Weighted clusters for the spin-1/2 Heisenberg model on a bond-depleted simple cubic lattice, J = (1, 1, 1, 1)

Spins 1/2 sit on an infinite simple cubic lattice with 1/4 of its bonds removed. Its 3D cell has eight sites (A1 to A4, B1 to B4), and A4(1,0,0) is A4 shifted by (1,0,0) cells. Each cell's 18 bonds form four symmetry classes:
class 1, J₁ = 1: A1–A4(1,0,0), A2–A3 (making dimers)
class 2, J₂ = 1: B1–B3, B1–B3(1,0,0), B2–B4, B2–B4(0,−1,0) (making chains)
class 3, J₃ = 1: A1–A4, A1–A4(1,−1,0), A2–A3(1,0,0), A2–A3(0,−1,0) (making chains)
class 4, J₄ = 1: A1–B1, A1–B4(0,−1,−1), A2–B1, A2–B2, A3–B3, A3–B4, A4–B2(−1,0,−1), A4–B3 (making chains)
H = Σ J Sᵢ·Sⱼ counts each bond once, with ħ = 1. Bound the ground-state energy per site, e.

Bounds are rounded outwards (lower ones down, upper ones up). Unless stated otherwise, gaps and percentages come from the printed numbers.

Let c₁, c₂, c₃, c₄ be the means of ⟨S·S⟩ over each class. Then e = 0.25 c₁ + 0.5 c₂ + 0.5 c₃ + c₄. Adding angular momenta shows 2c₂ + 2c₄ ≥ −3/2 on a four-arm star (B1, A1, A2, B3, B3(1,0,0)) and c₁ + 2c₃ + 2c₄ ≥ −7/4 on a five-arm star (A1, A4, B1, A4(1,0,0), A4(1,−1,0), B4(0,−1,−1)). Multiplying by 0.25 and 0.25 and summing gives e ≥ −0.8125.

Any state bounds e from above. These repeat a unit along the given cell vectors, perhaps with commuting or disjoint gates on top, so that interval arithmetic can evaluate them on the infinite lattice.
optimized unit | repeated by | e ≤
16 unentangled spins | (1,1,2) (1,0,0) (0,1,0) | −0.5625 + 10⁻⁶
16 spins with 36 commuting gates exp(−iθSᶻSᶻ), one a bond, in local axes | (1,1,2) (1,0,0) (0,1,0) | −0.6998
one 16-site cluster | (1,1,2) (1,0,0) (0,1,0) | −0.6513
one 16-site cluster joined by three 4-site and two 2-site gates | (1,1,2) (1,0,0) (0,1,0) | −0.6963

For Anderson's cluster bound, spread one cell's total couplings, 2 for c₁, 4 for c₂, 4 for c₃ and 8 for c₄, over the matching terms in a cluster, to make an operator W. Averaged over its symmetry copies, ⟨W⟩ = 8e in the ground state, so e ≥ λ/8 for its lowest eigenvalue λ. The weights can be tuned, and other terms added with weights that cancel over equivalent places, since neither changes that average. These are six of 49 clusters tried with tuned weights, each the best trade-off of bound and simplicity in its size range, except III, picked as a weaker contrast:
I, a class-4 bond with five of its seven neighbours: A1, B1, A4, B3, A4(1,0,0), B3(1,0,0), B4(0,−1,−1)
II, a class-4 bond with its seven neighbours: A1, B1, A4, B3, A4(1,0,0), B3(1,0,0), A4(1,−1,0), A2, B4(0,−1,−1)
III, a class-1 bond with four of its eight neighbours and four further sites: A1, A4(1,0,0), B1, B2(0,0,−1), B3(1,0,0), B4(0,−1,−1), A2, A2(0,0,−1), A3(1,0,0), A3(0,−1,−1)
IV, a class-4 bond with its seven neighbours and two further sites: A1, B1, A4, B3, A4(1,0,0), B3(1,0,0), A4(1,−1,0), A2, B4(0,−1,−1), A3, A3(1,0,0)
V, B1 with its four neighbours and eight further sites: B1, A1, A2, B3, B3(1,0,0), A3, A4(1,0,0), A4, A3(1,0,0), A3(0,−1,0), A4(1,−1,0), B2, B4(0,−1,−1)
VI, a class-1 bond with its eight neighbours and six further sites: A1, A4(1,0,0), A4, A1(1,0,0), A1(0,1,0), A4(1,−1,0), A1(−1,0,0), A1(0,−1,0), A4(2,0,0), A4(1,1,0), A4(0,−1,0), A1(1,1,0), B1, B2(0,0,−1), B3(1,0,0), B4(0,−1,−1)

The table has certified lower bounds on e, with the number of free weights in brackets. The gap is from a row's best bound to the best trial state's energy, relative to that energy's magnitude, 0.6998.
cluster | sites | bonds by class | equal weights | tuned weights | added pair terms | added four-site terms | gap | seconds
I | 7 | 1+2+1+4 | −0.9369 | −0.8766 (4) | −0.8706 (7) | −0.8706 (8) | 24% | 0.1
II | 9 | 1+2+2+5 | −0.8661 | −0.8071 (6) | −0.8026 (15) | −0.8026 (44) | 15% | 0.7
III | 10 | 1+2+2+8 | −1.0484 | −1.0483 (1) | none free | none free | 50% | 0.1
IV | 11 | 2+2+3+7 | −0.8434 | −0.7956 (10) | −0.7786 (28) | not run | 11% | 1
V | 13 | 2+2+4+8 | −0.8138 | −0.7839 (4) | −0.7682 (13) | not run | 9.8% | 2
VI | 16 | 5+2+8+4 | −0.9456 | −0.8632 (2) | −0.8510 (7) | not run | 22% | 21
On V, tuned weights close 26% of the gap from −0.8138 and added pair terms 14%. The 9 sites of II beat the 10 of III by 0.2457.

Number the sites of V from 1 to 13. Each row's terms share its weight evenly.
for | terms | equal weight | mean in a ground state of that W | tuned weight
c₁ | 2–7, 3–6 | 2 | −0.345 | 2
c₂ | 1–4, 1–5 | 4 | −0.419 | 4
c₃ | 2–8, 3–9 | 2 | −0.345 | 2
c₃ | 2–11, 3–10 | 2 | −0.368 | 2
c₄ | 1–2, 1–3 | 2 | −0.236 | 5.2
c₄ | 2–13, 3–12 | 2 | −0.368 | 1.9
c₄ | 4–6, 5–7 | 2 | −0.377 | 0.5
c₄ | 4–8, 5–9 | 2 | −0.377 | 0.4
Equal weights let c₄ be −0.377 on 4–8 but −0.236 on the equivalent 1–2. Tuning gives these two terms the weights 0.20 and 2.6, and both means become −0.328 in a mixture of the tuned W's lowest states. For total Sᶻ = 1/2, 3/2, 5/2, 7/2, 9/2, W's lowest levels are −6.2716, −6.2716, −6.2716, −5.6007, −4.2344, and no other sector goes below the least of them. With these rounded weights, interval Cholesky factorization proves W ≥ −6.2717, so e ≥ −0.7840. The table's −0.7839 comes from a separate certificate, with the weights tuned to seven decimals.

That optimum still tells apart operators that the lattice makes equivalent. Added terms equalize the sets (a), (b) and (c) in turn, each the best of up to four tried, using four of the nine further free weights.
set | added terms | mean just before its turn | weight
(a) | S·S on 1–10, 1–11 | 0.193 | −0.57
(a) | S·S on 8–13, 9–12 | 0.246 | 0.57
(b) | S·S on 2–3 | 0.179 | −1.04
(b) | S·S on 6–8, 7–9 | 0.225 | 1.04
(c) | S·S on 1–8, 1–9 | 0.203 | −1.52
(c) | S·S on 2–4, 3–5 | 0.228 | 0.66
(c) | S·S on 10–12, 11–13 | 0.243 | 0.86
The eight earlier weights are now 2, 4, 1.94, 2.06, 4.9, 2.22, 0.54, 0.34. With this rounding, W ≥ −6.1750, so e ≥ −0.7719, a gain of 0.0121. With unrounded weights, the three steps bring 46.7%, 23.5% and 29.8% of the gain. The table's −0.7682 comes from a separate certificate, with all 13 free weights tuned to seven decimals.

The best lower bound is the table's entry for V with added pair terms, whose certificate isn't printed. So −0.7682 ≤ e ≤ −0.6998, which is 0.1373 to 0.2057 below the unentangled state's −0.5625. Quantum Monte Carlo on 2048 sites at temperature 1/40 gives an uncertified −0.7200 ± 0.0001, 70% of the way from the lower bound to the upper.
uncertified mean | optimum of cluster V | best trial state | difference × coefficient in e
c₁ | −0.3375 | −0.2987 | 0.0097
c₂ | −0.3790 | −0.3290 | 0.0250
c₃ | −0.3369 | −0.2987 | 0.0191
c₄ | −0.3258 | −0.3113 | 0.0145
The last column adds up to 0.0683, which differs from cluster V's gap of 0.0684 owing to rounding.

Retuning cluster V, without added terms, at other values of J₄ gives these bounds, beside its uncertified means:
J₄ | e ≥ | c₁ | c₂ | c₃ | c₄
0.25 | −0.5867 | −0.41 | −0.48 | −0.40 | −0.18
0.5 | −0.6398 | −0.39 | −0.45 | −0.39 | −0.24
0.75 | −0.7065 | −0.37 | −0.43 | −0.37 | −0.29
1.25 | −0.8697 | −0.33 | −0.36 | −0.32 | −0.36
1.5 | −0.9619 | −0.30 | −0.33 | −0.30 | −0.38
2 | −1.1596 | −0.27 | −0.29 | −0.26 | −0.41
Used as a trial state at another J₄, the original ground state has energy e + (c₄)(J₄ − 1), which can't be below that row's bound. Since e ≤ −0.6998, J₄ = 2 gives c₄ ≥ (−1.1596 + 0.6998)/1 ≥ −0.460 and J₄ = 0.25 gives c₄ ≤ (−0.5867 + 0.6998)/(−0.75) ≤ −0.150.